Extended Bose–Hubbard model on the ABB chain at filling 1/2

Each site of the infinite ABB chain (the pattern A, B, B repeats) holds any number of bosons, n = b†b. An A site (1/3 of all) has 2 AB bonds, and a B site has 1 AB bond and 1 BB bond.
H = −Σ_AB K_ij − 3 Σ_BB K_ij + 4 Σ_AB n_i n_j + 12 Σ_BB n_i n_j + Σ u_i, with K_ij = b_i†b_j + h.c. and u = 10n(n − 1), to which B sites add −8n.
Bound e, the lowest energy per site at mean density ⟨n⟩ = 1/2.

Bounds and percentage ranges are rounded outwards (lower ends down, upper ends up). Gaps and other percentages come from the printed numbers.

Anderson's bound writes H as a sum of overlapping cluster Hamiltonians h, each at least its lowest level. A chemical potential handles the density: replacing u by v = u − 5.7n shifts e by −2.85. Each h conserves N = Σ n, so small N can be diagonalized (levels at or near the minimum are rounded down, to certified floors). For the tail of large N, h is bounded by a sum of one-site floors, since ±K_ij ≤ n_i + n_j, and n_i n_j ≥ 0.
An AB bond, from A to B, has h = −K₁₂ + 4n₁n₂ + ½v₁ + ¼v₂. On |0, 2⟩, |1, 1⟩, |2, 0⟩ it is [−1.85, −√2, 0; −√2, −2.275, −√2; 0, −√2, 4.3]. For N = 0…3 the lowest levels are 0, −4.1781, −3.643, 1.727. For whole n the floor is 5n² − 8.85n ≥ 5n − 8.85 on A and 2.5n² − 6.925n ≥ 5n − 13.85 on B, so h ≥ 5N − 22.7, which is at least −2.7 from N = 4 on.
A BB bond has h = −3K₁₂ + 12n₁n₂ + ¾(v₁ + v₂). On |1, 1⟩, |2, 0⟩ (symmetrized) it is [−8.55, −6; −6, −5.55]. For N = 0…4 the lowest levels are 0, −13.2751, −13.235, 0.238, 27.158. For whole n the floor is 7.5n² − 20.775n ≥ 20n − 54.825 on each end, so h ≥ 20N − 109.65, which is at least −9.65 from N = 5 on.
So e ≥ 2.85 + 2/3 × (−4.1781) + 1/3 × (−13.2751) ≥ −4.361.

For the star of bonds around a B site, let h be 0.62u − 0.52n at the centre, plus 0.5u − 0.86n − K + 4n n_centre for its AB neighbour, plus 0.38u − 1.2n − 1.5K + 6n n_centre for its BB neighbour. For N = 0…5 the lowest levels are 0, −6.6054, −6.577, −3.809, 4.876, 16.412. For whole n the floor is 6.2n² − 14.18n ≥ 7.5n − 18.56 on the centre, 5n² − 6.86n ≥ 7.5n − 9.36 on one tip and 3.8n² − 9.54n ≥ 7.5n − 18.88 on one tip, so h ≥ 7.5N − 46.8, which is at least −1.8 from N = 6 on. The stars add up to H with u replaced by u − 1.72n, so e ≥ 0.86 + 2/3 × (−6.6054) ≥ −3.544.

Trial states bound e from above. The best Gutzwiller product of one-site states that was found has a cell of 6 sites. On-site energy −2.6667, neighbours' interaction 0 and hopping 0 give e ≤ −2.666. Products of clusters of 2 and 1 sites, holding all the BB bonds, give −3.201. Matrix-product states of bond dimension 2, 4, 8 and 12 give −3.351, −3.416, −3.422 and −3.423.

In the table, a cluster's bonds first have equal weights within a class, each with its share of its ends. Then each u, n, K_ij and n_i n_j gets its own weight. The chemical potential is optimized for every entry. Sectors up to the listed N are certified one by one, on symmetric states, which hold the lowest level by Perron–Frobenius. Gaps from the reweighted bounds to −3.423 are relative to T = 1.37, the size of the hopping energy in the matrix-product state.
clusters | sites | N ≤ | states in the largest sector | e ≥ (equal) | e ≥ (reweighted) | gap | seconds
bonds | 2, 2 | 24 | 25 | −4.360 | −4.334 | 66% | 0.2
stars | 3, 3 | 8 | 45 | −3.916 | −3.535 | 8.2% | 0.2
4 consecutive sites | 4, 4 | 10 | 286 | −3.730 | −3.503 | 5.8% | 0.5
5 consecutive sites | 5, 5 | 13 | 2380 | −3.651 | −3.486 | 4.6% | 2
6 consecutive sites | 6, 6 | 23 | 98280 | −3.645 | −3.520 | 7.1% | 370

Once averaged over the lattice's symmetries, a state has the same ⟨n⟩, ⟨u⟩ and ⟨K⟩ throughout each class, and reweighting exploits that. The optimum of the equally weighted 5 consecutive sites has these uncertified averages:
part | averages | its best share of the class's u or K
α: 1 B site of degree 1 | ⟨n⟩ = 0.90, ⟨u⟩ = −7.06 | 0.01
β: 1 A site of degree 2 | ⟨n⟩ = 0.16, ⟨u⟩ = 0.02 | 0.46
γ: 1 B site of degree 2 | ⟨n⟩ = 0.81, ⟨u⟩ = −5.84 | 0.38
δ: 1 B site of degree 2 | ⟨n⟩ = 0.58, ⟨u⟩ = −3.62 | 0.35
ε: 1 A site of degree 1 | ⟨n⟩ = 0.56, ⟨u⟩ = 0.01 | 0.12
1 AB bond α–β | ⟨K⟩ = 0.64 | 0.08
1 AB bond β–γ | ⟨K⟩ = 0.39 | 0.36
1 BB bond γ–δ | ⟨K⟩ = 1.13 | 0.86
1 AB bond δ–ε | ⟨K⟩ = 1.00 | 0.23
ζ: 2 B sites of degree 1 | ⟨n⟩ = 0.36, ⟨u⟩ = −2.71 | 0.10
η: 2 B sites of degree 2 | ⟨n⟩ = 0.72, ⟨u⟩ = −5.40 | 0.16
κ: 1 A site of degree 2 | ⟨n⟩ = 0.18, ⟨u⟩ = 0.01 | 0.42
2 BB bonds ζ–η | ⟨K⟩ = 0.96 | 0.14
2 AB bonds η–κ | ⟨K⟩ = 0.35 | 0.33
After reweighting, ⟨u⟩ = −4.29 to −4.28 on B sites, ⟨u⟩ = 0.01 on A sites, ⟨K⟩ = 0.56 on AB bonds and ⟨K⟩ = 1.02 on BB bonds. Leaving the weights of n, of u or of the bonds unoptimized gives −3.494, −3.498 or −3.539. With all weights free, also making equivalent sites agree on every P(n) up to n = 4 adds nothing visible. Thus −3.486 ≤ e ≤ −3.423, and the Gutzwiller bound is too high by 55% to 60% of T.

With the hopping scaled by s, using reweighted 5 consecutive sites:
s | e ≥ | Gutzwiller e ≤ | its largest |⟨b⟩|
1/4 | −2.724 | −2.666 | 0
1/2 | −2.893 | −2.666 | 0
3/4 | −3.158 | −2.666 | 0
5/4 | −3.850 | −2.679 | 0.51
3/2 | −4.236 (limited by the tail) | −2.909 | 0.67
2 | −5.043 (limited by the tail) | −3.570 | 0.70
As e is concave in s, the true hopping energy at s = 1 is at least (−5.043 + 3.423)/1 = −1.62 and at most (−3.423 + 2.893)/0.5 = −1.06.